Which orbitals give the best lower bound from a few operators: 8 electrons in 6 orbitals of VF(CO)₅

VF(CO)₅, octahedral at the metal. Bond lengths in Å: C5–O6 1.15. We keep 8 electrons in 6 localized RHF/6-31G orbitals, and freeze the other 94. Filled in the mean field: 1 = sp(C5), 2 = π(C5–O6), 3 = π′(C5–O6), 4 = dx²−y²(V). Empty: 5 = π*′(C5–O6), 6 = π*(C5–O6).

Let a_p and b_p remove an up and a down electron from orbital p, and E_pq = a_p†a_q + b_p†b_q. Then H = Σ h_pq E_pq + ½ Σ (pq|rs) (E_pq E_rs − δ_qr E_ps) is defined by these rounded integrals, with h_pq = h_qp and (pq|rs) = (qp|rs) = (rs|pq). Any others are set to zero. That can drop small repulsion integrals. With that and the rounding, this H is only a model of the active space. Energies are in millihartree.
h11 = −3448, h22 = −3522, h33 = −3525, h44 = −2251, h55 = −3115, h66 = −3056, h12 = 2, h13 = 2, h14 = −17, h15 = 1, h23 = −1, h24 = 138, h25 = −2, h26 = 73, h34 = −30, h35 = 65, h36 = −2, h45 = −58, h46 = 264, h56 = −16
(11|11) = 659, (11|22) = 357, (11|33) = 365, (11|44) = 327, (11|55) = 501, (11|66) = 498, (22|22) = 642, (22|33) = 581, (22|44) = 198, (22|55) = 477, (22|66) = 492, (33|33) = 628, (33|44) = 197, (33|55) = 513, (33|66) = 463, (44|44) = 418, (44|55) = 255, (44|66) = 278, (55|55) = 552, (55|66) = 497, (66|66) = 531
(12|12) = 15, (13|13) = 18, (14|14) = 19, (15|15) = 66, (16|16) = 63, (23|23) = 27, (24|24) = 7, (25|25) = 13, (26|26) = 133, (35|35) = 144, (36|36) = 13, (45|45) = 5, (46|46) = 45, (56|56) = 22
(11|14) = 3, (11|23) = 2, (11|24) = −34, (11|25) = 2, (11|26) = 100, (11|34) = 7, (11|35) = 108, (11|36) = 2, (11|45) = 13, (11|46) = −58, (22|23) = −2, (22|24) = −11, (22|26) = −125, (22|34) = 2, (22|35) = −108, (22|45) = 13, (22|46) = −65, (22|56) = 5, (33|23) = −2, (33|24) = −12, (33|26) = −100, (33|34) = 3, (33|35) = −118, (33|45) = 14, (33|46) = −61, (33|56) = 5, (44|14) = 2, (44|24) = 11, (44|26) = 44, (44|34) = −2, (44|35) = 39, (44|45) = −12, (44|46) = 57, (44|56) = −6, (55|14) = 2, (55|15) = 2, (55|24) = −25, (55|26) = 8, (55|34) = 7, (55|35) = 20, (55|45) = 16, (55|46) = −64, (55|56) = 3, (66|24) = −28, (66|26) = 22, (66|34) = 5, (66|35) = 18, (66|45) = 12, (66|46) = −66, (66|56) = 3
(12|14) = −13, (12|16) = 30, (13|14) = 3, (13|15) = 34, (14|15) = 6, (14|16) = −28, (23|25) = −10, (23|26) = 2, (23|35) = 2, (23|36) = −8, (23|45) = −3, (23|56) = 16, (24|26) = −18, (24|35) = −15, (24|45) = −3, (24|46) = 15, (25|26) = 2, (25|34) = −2, (25|35) = 2, (25|36) = 13, (25|45) = −2, (25|56) = 3, (26|34) = 3, (26|35) = 113, (26|46) = −7, (26|56) = −2, (34|35) = 4, (34|36) = −2, (34|45) = 2, (34|46) = −3, (34|56) = −2, (35|36) = 2, (35|45) = 2, (35|46) = −6, (35|56) = −2, (36|45) = −2, (36|56) = 4, (45|46) = −9, (45|56) = −5

E₀ is the lowest energy of this finite-basis H for 8 electrons with total spin 0. ⟨H⟩ is linear in the moments γ_pq = ⟨E_pq⟩ and Γ(pq|rs) = ⟨E_pq E_rs⟩ − δ_qr γ_ps, the spin-free one- and two-electron reduced density matrices (RDMs). As H is real, we can take the state to be real, with γ_pq = γ_qp and Γ(pq|rs) = Γ(rs|pq) = Γ(qp|sr). Minimizing ⟨H⟩ over all values of the moments that meet a chosen set of necessary conditions is a semidefinite program, and gives a lower bound (the variational 2-RDM method, or bootstrap).

Our operators are the excitations E_pq, the triplet excitations M_pq = √6 b_p†a_q, the singlet pairs S_pq = b_q a_p + b_p a_q, the triplet pairs T_pq = √6 a_q a_p, the hole pairs S† and T†, and c_p = √2 a_p and c†. The square roots only clear fractions. Averaging a state over all directions of its spin leaves γ and Γ unchanged, so we always do so, for trial states too. Then γ and Γ determine the averages of our operators' products. Normal ordering gives
⟨S_pq†S_rs⟩ = Γ(pr|qs) + Γ(ps|qr)
⟨T_pq†T_rs⟩ = Γ(pr|qs) − Γ(ps|qr)
For holes, add 2δ_pq w_rs + 2δ_rs w_pq − δ_ps w_rq − δ_rq w_ps to each Γ(pq|rs), where w = δ − γ.

The N-representability conditions that we impose are:
- Sum rules, two for the number of electrons and one for the total spin: Σ γ_pp = 8, Σ_r Γ(pq|rr) = 7γ_pq and Σ_r Γ(pr|rq) = −2γ_pq.
- Box bounds: 0 ≤ γ_pp ≤ 2, 0 ≤ Γ(pp|qq) ≤ 4, and any other γ is within ±1 and Γ within ±2.
- ⟨A†A⟩ ≥ 0 for each single operator A above.
- The square O†O has ⟨O†O⟩ ≥ 0 for every real combination O of the operators in a chosen basis, so that their moment matrix ⟨A†B⟩ is positive semidefinite. It has a block for each type of operator, and the constant 1 counts as type E. Complete blocks give the P (S, T), Q (S†, T†) and G (E, M) conditions.

This H is small enough to diagonalize, so we do that first. To make a trial state, we take the main kets of the exact lowest state, and optimize and round their amplitudes. This trial state, which we don't normalize, gives an upper bound. In its kets, pq creates the singlet pair a_p†b_q† + a_q†b_p†, and pp creates a_p†b_p†.
ψ = 200|11 22 33 44⟩ − 24|11 22 44 55⟩ − 21|11 33 44 66⟩ − 13|11 26 35 44⟩ − 11|22 33 44 55⟩ − 10|22 33 44 66⟩ − 7|11 22 33 66⟩ + 6|11 26 33 44⟩ + 5|11 22 35 44⟩ + 5|11 26 44 55⟩ + 4|11 35 44 66⟩ + 3|11 23 44 56⟩ + 2|11 22 33 56⟩ − 2|11 22 44 66⟩ − 2|11 33 44 55⟩ + 2|11 44 55 66⟩ − 2|22 35 44 66⟩ + 2|22 44 55 66⟩ − 2|26 33 44 55⟩ + 2|33 44 55 66⟩
Its energy is U ≈ −15289.724, and its correlation energy, counted from its first ket, is 73. The orbitals hold 1.99, 1.95, 1.95, 2.00, 0.06 and 0.05 electrons. By the gap we mean U minus the lower bound, and by a gain or loss a rise or fall of the lower bound. We also solve with complete blocks beforehand, and use that bound and E₀ to judge our progress and decide when to stop.

We start with these operators in the basis:
Complete blocks: E, M, S, T
The bound is then −15311.19.

A complete block is the same condition in any orbitals, but a few operators are not, and nor are the box bounds. We add up to 13 operators in these orbitals, and then start again in atom-centred orbitals that span the same space. To set that budget, we made a first run in each set of orbitals, not shown here. Each could go past 13 operators while its gap was still large, but had to stop once it had 25 or more. They added 13 and 13 respectively. We took the smallest number, but at least 13. At each step we look for single operators or small groups that would rule out the current minimizer, and shortlist them, mainly by cheap estimates that use ψ. We try each candidate by solving again, and keep the one that raises the bound most per operator. Those that we show or work through are picked afterwards: the winner, and a sample that favours large gains and violations. Choices are made before rounding, and ties or very near ties are broken arbitrarily. Gains, losses and computed bounds follow from the rounded gaps, so a very small gain or loss shows as zero. Moments, matrix entries, weights and other diagnostics are each rounded from unrounded values, so they can disagree in the last digits, or show as zero when small. Numbers are computed in floating point unless they are called proved. Proved bounds are rounded outwards, and the windows between them come from the printed numbers, as do percentages. By the minimizer we mean the optimal moments, taken near their analytic centre if they aren't unique.

The dual solution is a certificate: it writes ⟨H⟩ as the bound plus nonnegative terms, such as weighted squares. A term's slack is its value in ψ, so the slacks add up to the gap and show where the bound, or ψ, falls short. In a tight certificate, an operator's square can therefore have a large weight only if the operator nearly annihilates ψ. A certificate's split into squares isn't unique, so squares that we quote in different places can come from different splits. If a square averages to −v at the minimizer, forcing it up to zero should raise the bound by about kv²/2, where k is its stiffness. A new operator often gains more than that, since it allows other squares too. One extra solve gives the stiffness of every square: 1/k = gᵀ(∇²Φ)⁻¹g, where g is the gradient of that average with respect to the independent moments, and Φ = −μ Σ log det is the interior-point solver's barrier, summed over the blocks and scalar inequalities, at the central path's point with μ = gap/200.

Step 1. The gap is 21.47. We try 12 candidates, and show 7.
Slack in each block or other part of the certificate, leaving out any that rounds to zero: single operators 2.4, E 13.3, M 2.8, S 3.0.
Terms with most slack, taking at most one from each block: the square of E22 + 0.96 E33 − 0.96 E35 − 3.13 + … with weight 144 has 4.1; the square of S66 + 0.85 S55 + 0.22 S11 + 0.16 S22 + … with weight 28 has 2.7.
The off-diagonal moments that lower the minimizer's energy most, relative to ψ, are Γ(26|35) = −0.32 (−0.27 in ψ; coefficient 226 in ⟨H⟩, counting every term with this moment), γ46 = −0.020 (0.000 in ψ; coefficient 528 in ⟨H⟩), Γ(15|15) = −0.24 (−0.11 in ψ; coefficient 66 in ⟨H⟩) and Γ(16|16) = −0.22 (−0.10 in ψ; coefficient 63 in ⟨H⟩).
add | lowest eigenvector of the enlarged matrix | eigenvalue −v | eigenvector's square in ψ | k | kv²/2 | gain
S11†, S33†, S55† | 0.7 S33† + 0.7 S11† + 0.2 S55† | −0.13 | 0.023 | 130 | 1.1 | 3.21
S11†, S33†, S55†, S66† | 0.8 S11† + 0.6 S33† + 0.2 S55† + 0.1 S66† | −0.17 | 0.026 | 140 | 2.0 | 7.33
S11†, S55† | S11† + 0.1 S55† | −0.059 | 0.029 | 1400 | 2.4 | 1.63
S33†, S55† | S33† + 0.1 S55† | −0.066 | 0.0090 | 800 | 1.7 | 1.13
T23†, T56† | T23† − 0.07 T56† | −0.029 | 0.0072 | 3300 | 1.4 | 1.58
T26†, T35† | 0.7 T26† + 0.7 T35† | −0.018 | 0.0001 | 1600 | 0.26 | 0.77
T26†, T35†, T46† | 0.7 T26† − 0.6 T46† + 0.5 T35† | −0.034 | 0.0003 | 730 | 0.42 | 1.24
We keep S11†, S33†, S55† and S66†. To see why S11† and S66† go together, note that S11†|22 33 44 66⟩ = S66†|11 22 33 44⟩. These kets have amplitudes −10 and 200 in ψ, so they cancel in S11† + 0.05 S66†. Its square averages to 0.013 in ψ, against 0.023 for S11† alone. The new certificate has S66† in the square of S11† + 0.14 S33† + 0.1 S55† + 0.08 S66†, with weight 128, and its cross terms with S66† supply 42 of the coefficient 63 of Γ(16|16) in ⟨H⟩.

Step 2. The gap is 14.14. We try 22 candidates, and show 8.
Terms with most slack: the square of E26 − 0.97 E22 − 0.85 E33 + 3.66 + … with weight 199 has 2.8; the square of S11† + 0.15 S33† + 0.1 S55† + 0.08 S66† with weight 128 has 1.0; the square of M46 + 0.46 M42 − 0.39 M44 − 0.2 M45 + … with weight 33 has 0.8.
(a) The minimizer has Γ(22|22) = 1.891 (1.93 in ψ), γ22 = 1.944, γ66 = 0.08, Γ(26|26) = −0.24 and Γ(66|66) = 0.06. For O = S22† + 0.1 S66†,
⟨O†O⟩ = [4 − 4γ22 + 2Γ(22|22)] + 0.01[4 − 4γ66 + 2Γ(66|66)] + 0.4Γ(26|26) = 0.006 + 0.038 − 0.096 = −0.052, against 0.0044 in ψ.
Adding S22† would give the enlarged matrix the lowest eigenvalue −0.11, whose eigenvector's square has stiffness 190, which suggests a gain of 1.1. It gains 2.04.
(b) The minimizer has Γ(44|44) = 1.96 (2.00 in ψ) and Γ(14|14) = −0.019 (0.003 in ψ; coefficient 19 in ⟨H⟩). For A = S44†, B = S11† and C = S66†,
⟨A†A⟩ = 4 − 4γ44 + 2Γ(44|44) = 0
⟨A†B⟩ = 2Γ(14|14) = −0.04, ⟨B†B⟩ = 4 − 4γ11 + 2Γ(11|11) = 0.05
⟨A†C⟩ = 2Γ(46|46) = −0.36, ⟨B†C⟩ = 2Γ(16|16) = −0.31, ⟨C†C⟩ = 4 − 4γ66 + 2Γ(66|66) = 3.79
So O = A + 0.6B + 0.1C has ⟨O†O⟩ = −0.10, against 0.010 in ψ.
Adding S44† would give eigenvalue −0.089 and stiffness 150, so we expect 0.59. It gains 1.95.
(c) The minimizer has Γ(22|33) = 3.77 (3.83 in ψ) and Γ(23|32) = −1.86 (−1.91 in ψ; coefficient 27 in ⟨H⟩). For A = T23† and B = T56†,
⟨A†A⟩ = 6 − 3γ22 − 3γ33 + Γ(22|33) − Γ(23|32) = 0
⟨A†B⟩ = Γ(25|36) − Γ(26|35) = 0.39, ⟨B†B⟩ = 6 − 3γ55 − 3γ66 + Γ(55|66) − Γ(56|65) = 5.59
So O = A − 0.1B has ⟨O†O⟩ = −0.022, against 0.014 in ψ.
Adding T23† and T56† would give eigenvalue −0.028 and stiffness 3200, so we expect 1.3. They gain 1.02.
Gains from other candidates: S24† → 0.05; S26† → 0.53; S34† → 0.05; S46† → 0.07; T25† and T36† → 0.12.
We keep S22†, which puts a singlet pair into π(C5–O6). Note that S22†|11 33 44 66⟩ = S66†|11 22 33 44⟩. These kets have amplitudes −21 and 200 in ψ, so they cancel in S22† + 0.1 S66†. Its square averages to 0.0044 in ψ, against 0.046 for S22† alone. The new certificate has S22† in the square of S22† + 0.61 S11† + 0.31 S33† + 0.16 S66† + 0.11 S55†, with weight 27, and its cross terms with S22† supply 12 of the coefficient 13 of Γ(25|25) in ⟨H⟩.

Step 3. The gap is 12.10. We try 21 candidates.
Off the diagonal, the energy is lowered most by Γ(26|35) = −0.32 (−0.27 in ψ; coefficient 226 in ⟨H⟩), γ46 = −0.021 (0.000 in ψ; coefficient 528 in ⟨H⟩) and Γ(46|46) = −0.17 (−0.07 in ψ; coefficient 45 in ⟨H⟩).
As a check, we then solve for each operator not yet in block S†, with these gains: S12† → 0.00; S13† → 0.00; S14† → 0.00; S15† → 0.00; S16† → 0.00; S23† → 0.08; S24† → 0.28; S25† → 0.00; S26† → 0.53; S34† → 0.04; S35† → 0.71; S36† → 0.00; S44† → 1.68; S45† → 0.02; S46† → 0.22; S56† → 0.08.
The best of these is also the best of our candidates. We keep S44†, which puts a singlet pair into dx²−y²(V). Note that S44†|11 22 33 66⟩ = S66†|11 22 33 44⟩. These kets have amplitudes −7 and 200 in ψ, so they cancel in S44† + 0.035 S66†. Its square averages to 0.00084 in ψ, against 0.0054 for S44† alone. The new certificate has S44† in the square of S44† + 0.06 S66† + 0.06 S11† + 0.03 S22† + …, with weight 85, and its cross terms with S44† supply 21 of the coefficient 45 of Γ(46|46) in ⟨H⟩.

In tables, O combines the new operators, and perhaps some already in the basis, so that its square has a negative average at the minimizer.

Steps 4 to 7, showing only what we keep:
step | gap | add | O | ⟨O†O⟩ | in ψ | gain
4 | 10.42 | S46† | S46† + 0.7 S44† | −0.017 | 0.0028 | 1.09
5 | 9.33 | S26†, S35† | S11† − 0.6 S22† + 0.6 S26† − 0.6 S33† + 0.6 S35† | −0.076 | 0.0053 | 1.61
6 | 7.72 | S23†, S56† | S23† − 0.8 S44† + 0.2 S56† | −0.066 | 0.021 | 1.33
7 | 6.39 | T26†, T35† | T26† + T35† | −0.022 | 0.0003 | 0.77

With 13 operators added, the bound is −15295.34 and the gap is 5.62.

The sum-of-squares certificate for the conditions that we chose, rounded to rational numbers and verified in exact arithmetic, proves E₀ ≥ −15295.35. These are some of its main squares:
weight | operator | slack
251 | E35 + 0.47 E26 − 0.46 E22 + 1.28 + … | 1.4
191 | E26 − 0.38 E33 − 0.33 E22 + 1.28 + … | 0.6
143 | M44 + 0.79 M33 + 0.79 M22 + 0.73 M66 + … | 0.1
Since E26 puts an electron into the nearly full π(C5–O6), it nearly annihilates ψ, and its square averages to only 0.068 there.

With the trial state, we have proved −15295.35 ≤ E₀ ≤ −15289.72, a window of 5.63, or 7.7% of ψ's correlation energy. Our earlier diagonalization gave E₀ ≈ −15290.22, so the lower bound is off by 5.13 and the upper by 0.50.

Now take atom-centred orbitals. In terms of the first set of orbitals χ, they are:
1 = sp(C5) ≈ χ1
2 = p(C5) ≈ 0.48χ2 − 0.29χ4 + 0.83χ6
3 = p(O6) ≈ 0.87χ2 + 0.06χ4 − 0.48χ6
4 = p′(C5) ≈ 0.52χ3 + 0.06χ4 + 0.85χ5
5 = p′(O6) ≈ 0.86χ3 − 0.52χ5
6 = dx²−y²(V) ≈ 0.09χ2 + 0.95χ4 − 0.06χ5 + 0.29χ6
The integrals are rounded afresh, so E₀ may change a little:
h11 = −3448, h22 = −3201, h33 = −3472, h44 = −3172, h55 = −3473, h66 = −2152, h12 = 6, h14 = 1, h15 = 2, h16 = −18, h23 = −154, h24 = 5, h25 = 1, h26 = 14, h34 = 1, h36 = 29, h45 = −151, h46 = −4, h56 = −6
(11|11) = 659, (11|22) = 568, (11|33) = 305, (11|44) = 562, (11|55) = 305, (11|66) = 308, (22|22) = 642, (22|33) = 377, (22|44) = 569, (22|55) = 369, (22|66) = 249, (33|33) = 833, (33|44) = 365, (33|55) = 749, (33|66) = 164, (44|44) = 627, (44|55) = 374, (44|66) = 253, (55|55) = 834, (55|66) = 164, (66|66) = 470
(12|12) = 89, (14|14) = 84, (16|16) = 6, (23|23) = 5, (24|24) = 33, (26|26) = 3, (35|35) = 42, (45|45) = 5
(11|16) = 4, (11|23) = −9, (11|26) = 8, (11|36) = −3, (11|45) = −10, (11|46) = −2, (22|16) = 2, (22|26) = 16, (22|36) = −4, (22|45) = −2, (22|46) = −3, (33|23) = −11, (33|26) = 10, (33|36) = −17, (33|45) = −10, (33|46) = −2, (33|56) = 3, (44|14) = 4, (44|16) = 2, (44|26) = 15, (44|36) = −4, (44|46) = −4, (55|23) = −10, (55|26) = 10, (55|36) = −15, (55|45) = −11, (55|46) = −2, (55|56) = 3, (66|23) = −5, (66|26) = 13, (66|36) = −5, (66|45) = −7, (66|46) = −3
(12|13) = −6, (12|16) = −8, (14|15) = −5, (14|16) = 2, (23|45) = 3, (24|35) = 4

As before, we first diagonalize H, solve with complete blocks, and make a trial state:
ψ = 50|11 33 55 66⟩ + 48|11 23 55 66⟩ + 48|11 33 45 66⟩ + 28|11 23 45 66⟩ + 23|11 33 44 66⟩ + 22|11 22 55 66⟩ − 20|11 26 33 55⟩ − 18|11 26 33 45⟩ + 17|11 22 36 55⟩ + 9|11 22 36 45⟩ + 8|11 22 45 66⟩ + 8|11 23 44 66⟩ − 8|11 26 33 44⟩ + 4|11 22 33 55⟩ + 4|11 33 46 55⟩ − 4|22 33 45 66⟩ − 4|22 33 55 66⟩ − 4|23 44 55 66⟩ − 4|33 44 55 66⟩ + 3|11 22 33 45⟩ + 3|11 23 46 55⟩ − 3|11 33 44 56⟩ + 2|11 22 36 44⟩ + 2|11 22 44 66⟩ − 2|11 23 44 56⟩ + 2|11 24 35 66⟩ − 2|22 33 44 66⟩ − 2|22 44 55 66⟩ + |11 22 46 55⟩ + |26 33 44 55⟩
Its energy is U ≈ −15293.700, and its correlation energy, counted from the determinant of its most occupied natural orbitals, is 72. The orbitals hold 1.99, 0.68, 1.49, 0.58, 1.43 and 1.83 electrons.

With the same starting basis, the bound is −15314.04.

Step 1. The gap is 20.34. We try 13 candidates, and show 6.
Slack by part: single operators 0.8, E 12.0, M 3.6, S 3.9.
Off the diagonal, the energy is lowered most by Γ(14|14) = −0.18 (−0.07 in ψ; coefficient 84 in ⟨H⟩), Γ(12|12) = −0.16 (−0.07 in ψ; coefficient 89 in ⟨H⟩), Γ(24|42) = −0.23 (−0.17 in ψ; coefficient 33 in ⟨H⟩) and Γ(12|21) = −0.689 (−0.677 in ψ; coefficient 89 in ⟨H⟩).
add | eigenvector | −v | in ψ | k | kv²/2 | gain
S11†, S22†, S44† | S11† + 0.2 S22† + 0.2 S44† | −0.10 | 0.046 | 1200 | 6.0 | 8.83
S11†, S22†, S55† | 0.9 S11† + 0.4 S55† + 0.2 S22† | −0.078 | 0.032 | 310 | 0.94 | 3.97
S11†, S33†, S44† | 0.9 S11† + 0.5 S33† + 0.2 S44† | −0.082 | 0.032 | 290 | 1.0 | 4.13
S11†, S33†, S55† | 0.7 S11† + 0.5 S33† + 0.5 S55† | −0.089 | 0.033 | 200 | 0.79 | 2.25
S11†, S66† | 0.8 S66† + 0.6 S11† | −0.050 | 0.0045 | 470 | 0.59 | 1.10
T24†, T34†, T35† | 0.7 T34† + 0.7 T35† + 0.2 T24† | −0.028 | 0.0049 | 2400 | 0.94 | 1.52
We keep S11†, S22† and S44†. Note that S11†|23 44 55 66⟩ = S44†|11 23 55 66⟩. These kets have amplitudes −4 and 48 in ψ, so they cancel in S11† + 0.083 S44†. Its square averages to 0.012 in ψ, against 0.022 for S11† alone. The new certificate has S44† in the square of S11† + 0.13 S22† + 0.13 S44†, with weight 153, and its cross terms with S44† supply 79 of the coefficient 84 of Γ(14|14) in ⟨H⟩.

Step 2. The gap is 11.51. We try 24 candidates, and show 6.
Terms with most slack: the square of E55 + 0.98 E33 − 0.32 E32 − 2.89 + … with weight 346 has 2.3; the square of S11† + 0.13 S22† + 0.13 S44† with weight 153 has 1.6.
(a) The minimizer has γ44 = 0.596 (0.580 in ψ) and Γ(34|53) = −0.618 (−0.635 in ψ; coefficient 0 in ⟨H⟩). For A = T34†, B = T35† and C = T24†,
⟨A†A⟩ = 6 − 3γ33 − 3γ44 + Γ(33|44) − Γ(34|43) = 1.167
⟨A†B⟩ = −3γ45 + Γ(33|45) − Γ(34|53) = −0.601, ⟨B†B⟩ = 6 − 3γ33 − 3γ55 + Γ(33|55) − Γ(35|53) = 0.32
⟨A†C⟩ = −3γ23 + Γ(23|44) − Γ(24|43) = −1.69, ⟨B†C⟩ = Γ(23|45) − Γ(25|43) = 0.70, ⟨C†C⟩ = 6 − 3γ22 − 3γ44 + Γ(22|44) − Γ(24|42) = 2.66
So O = A + 0.9B + 0.4C has ⟨O†O⟩ = −0.078, against 0.017 in ψ.
Adding T24†, T34† and T35† would give eigenvalue −0.039 and stiffness 2700, so we expect 2.1. They gain 1.43.
(b) The minimizer has Γ(66|66) = 1.62 (1.66 in ψ) and Γ(16|16) = −0.018 (−0.004 in ψ; coefficient 6 in ⟨H⟩). For A = S66† and B = S11†,
⟨A†A⟩ = 4 − 4γ66 + 2Γ(66|66) = 0
⟨A†B⟩ = 2Γ(16|16) = −0.037, ⟨B†B⟩ = 4 − 4γ11 + 2Γ(11|11) = 0.06
So O = A + 0.5B has ⟨O†O⟩ = −0.022, against 0.0042 in ψ.
Adding S66† would give eigenvalue −0.025 and stiffness 320, so we expect 0.10. It gains 0.76.
(c) The minimizer has Γ(15|15) = −0.049 (−0.018 in ψ; coefficient 0 in ⟨H⟩) and Γ(11|11) = 1.971 (1.989 in ψ). For A = S11†, B = S55† and C = S22†,
⟨A†A⟩ = 4 − 4γ11 + 2Γ(11|11) = 0.055
⟨A†B⟩ = 2Γ(15|15) = −0.097, ⟨B†B⟩ = 4 − 4γ55 + 2Γ(55|55) = 0.14
⟨A†C⟩ = 2Γ(12|12) = −0.20, ⟨B†C⟩ = 2Γ(25|25) = −0.04, ⟨C†C⟩ = 4 − 4γ22 + 2Γ(22|22) = 1.53
So O = A + 0.6B + 0.1C has ⟨O†O⟩ = −0.041, against 0.028 in ψ.
Adding S55† would give eigenvalue −0.032 and stiffness 79, so we expect 0.04. It gains 0.04. The new minimizer satisfies this square mainly by moving Γ(15|15) from −0.049 to −0.027.
Gains from other candidates: S26† → 0.22; S33† and S55† → 0.22; T14† and T15† → 0.15.
We keep S66†, which puts a singlet pair into dx²−y²(V). Note that S66†|11 22 33 45⟩ = S22†|11 33 45 66⟩. These kets have amplitudes 3 and 48 in ψ, so they cancel in S66† − 0.062 S22†. Its square averages to 0.00064 in ψ, against 0.0070 for S66† alone. The new certificate has S66† in the square of S66† − 0.04 S22† + 0.03 S11† + …, with weight 140.

Step 3. The gap is 10.75. We try 24 candidates, and show 12.
Slack by part: single operators 0.4, E 6.4, M 1.6, S 0.6, S† 1.8.
(a) The minimizer has Γ(55|55) = 0.925 (0.946 in ψ). For A = S55† and B = S45†,
⟨A†A⟩ = 4 − 4γ55 + 2Γ(55|55) = 0.137
⟨A†B⟩ = −2γ45 + 2Γ(45|55) = −0.383, ⟨B†B⟩ = 2 − γ44 − γ55 + Γ(44|55) + Γ(45|54) = 0.98
So O = A + 0.4B has ⟨O†O⟩ = −0.013, against 0.0082 in ψ.
Adding S45† and S55† would give eigenvalue −0.054 and stiffness 160, so we expect 0.23. They gain 0.88, and separately they gain 0.01 and 0.06.
(b) The minimizer has Γ(15|15) = −0.051 (−0.018 in ψ; coefficient 0 in ⟨H⟩) and Γ(11|11) = 1.971 (1.989 in ψ). For A = S11†, B = S55† and C = S22†,
⟨A†A⟩ = 4 − 4γ11 + 2Γ(11|11) = 0.056
⟨A†B⟩ = 2Γ(15|15) = −0.101, ⟨B†B⟩ = 4 − 4γ55 + 2Γ(55|55) = 0.14
⟨A†C⟩ = 2Γ(12|12) = −0.20, ⟨B†C⟩ = 2Γ(25|25) = −0.03, ⟨C†C⟩ = 4 − 4γ22 + 2Γ(22|22) = 1.54
So O = A + 0.6B + 0.1C has ⟨O†O⟩ = −0.043, against 0.028 in ψ.
Adding S55† would give eigenvalue −0.036 and stiffness 78, so we expect 0.05. It gains 0.06. The new minimizer satisfies this square mainly by moving Γ(15|15) from −0.051 to −0.027.
(c) The minimizer has γ44 = 0.596 (0.580 in ψ) and Γ(34|53) = −0.616 (−0.635 in ψ; coefficient 0 in ⟨H⟩). For A = T34†, B = T35† and C = T24†,
⟨A†A⟩ = 6 − 3γ33 − 3γ44 + Γ(33|44) − Γ(34|43) = 1.17
⟨A†B⟩ = −3γ45 + Γ(33|45) − Γ(34|53) = −0.605, ⟨B†B⟩ = 6 − 3γ33 − 3γ55 + Γ(33|55) − Γ(35|53) = 0.32
⟨A†C⟩ = −3γ23 + Γ(23|44) − Γ(24|43) = −1.70, ⟨B†C⟩ = Γ(23|45) − Γ(25|43) = 0.70, ⟨C†C⟩ = 6 − 3γ22 − 3γ44 + Γ(22|44) − Γ(24|42) = 2.68
So O = A + 0.9B + 0.4C has ⟨O†O⟩ = −0.087, against 0.017 in ψ.
Adding T24†, T34† and T35† would give eigenvalue −0.043 and stiffness 2900, so we expect 2.7. They gain 1.60.
Gains from other candidates: S16† → 0.02; S23† and S33† → 1.44; S25† → 0.19; S26† → 0.63; S34† → 0.14; S35† → 0.03; S46† → 0.25; T14† and T15† → 0.20; T24†, T25† and T35† → 1.51.
We keep S23† and S33†. The operator S23† + 0.6 S22† puts an electron into the bonding combination of p(O6) and p(C5), φ3 + 0.6φ2 (where φ_p is orbital p), which already holds 1.95 electrons. So its square averages to only 0.076 in ψ, against 0.80 for S23† alone. The new certificate has S23† in the square of S33† + 0.74 S23† + 0.54 S66† + 0.29 S22† + …, with weight 32, and its cross terms with S23† supply −121 of the coefficient −308 of γ23 in ⟨H⟩.

Steps 4 to 8, showing only what we keep:
step | gap | add | O | ⟨O†O⟩ | in ψ | gain
4 | 9.31 | T24†, T25†, T35† | T25† + T35† + 0.4 T24† | −0.075 | 0.015 | 1.63
5 | 7.68 | S26† | S11† − 0.8 S26† + 0.4 S22† + 0.1 S44† | −0.026 | 0.0070 | 0.41
6 | 7.27 | T34† | T35† + 0.9 T34† + 0.3 T24† | −0.025 | 0.0059 | 0.32
7 | 6.95 | S55† | S11† + 0.6 S55† + 0.5 S33† | −0.038 | 0.038 | 0.45
8 | 6.50 | S45† | S55† + 0.7 S45† + 0.3 S33† + 0.24 S44† | −0.017 | 0.013 | 0.23

With 13 operators added, the bound is −15299.97 and the gap is 6.27.

The sum-of-squares certificate for the conditions that we chose, rounded to rational numbers and verified in exact arithmetic, proves E₀ ≥ −15299.98. These are some of its main squares:
weight | operator | slack
254 | E55 + 0.97 E33 − 0.45 E54 − 2.57 + … | 1.6
127 | M22 + 0.9 M44 + 0.8 M33 + 0.8 M66 + … | 0.4
30 | T34† − 0.98 T25† + … | 0.3

With the trial state, we have proved −15299.98 ≤ E₀ ≤ −15293.69, a window of 6.29, or 8.7% of ψ's correlation energy. Our earlier diagonalization gave E₀ ≈ −15295.18, so the lower bound is off by 4.80 and the upper by 1.49.

Each set of orbitals has its own trial state, and complete blocks would leave them gaps of 3.71 and 4.61. So to compare them, we give how far each gap is above that:
operators added, at most | localized orbitals | atom-centred orbitals
0 | 17.76 | 15.73
3 | 17.76 | 6.90
5 | 8.39 | 6.14
8 | 5.62 | 4.70
10 | 4.01 | 2.66
13 | 1.91 | 1.66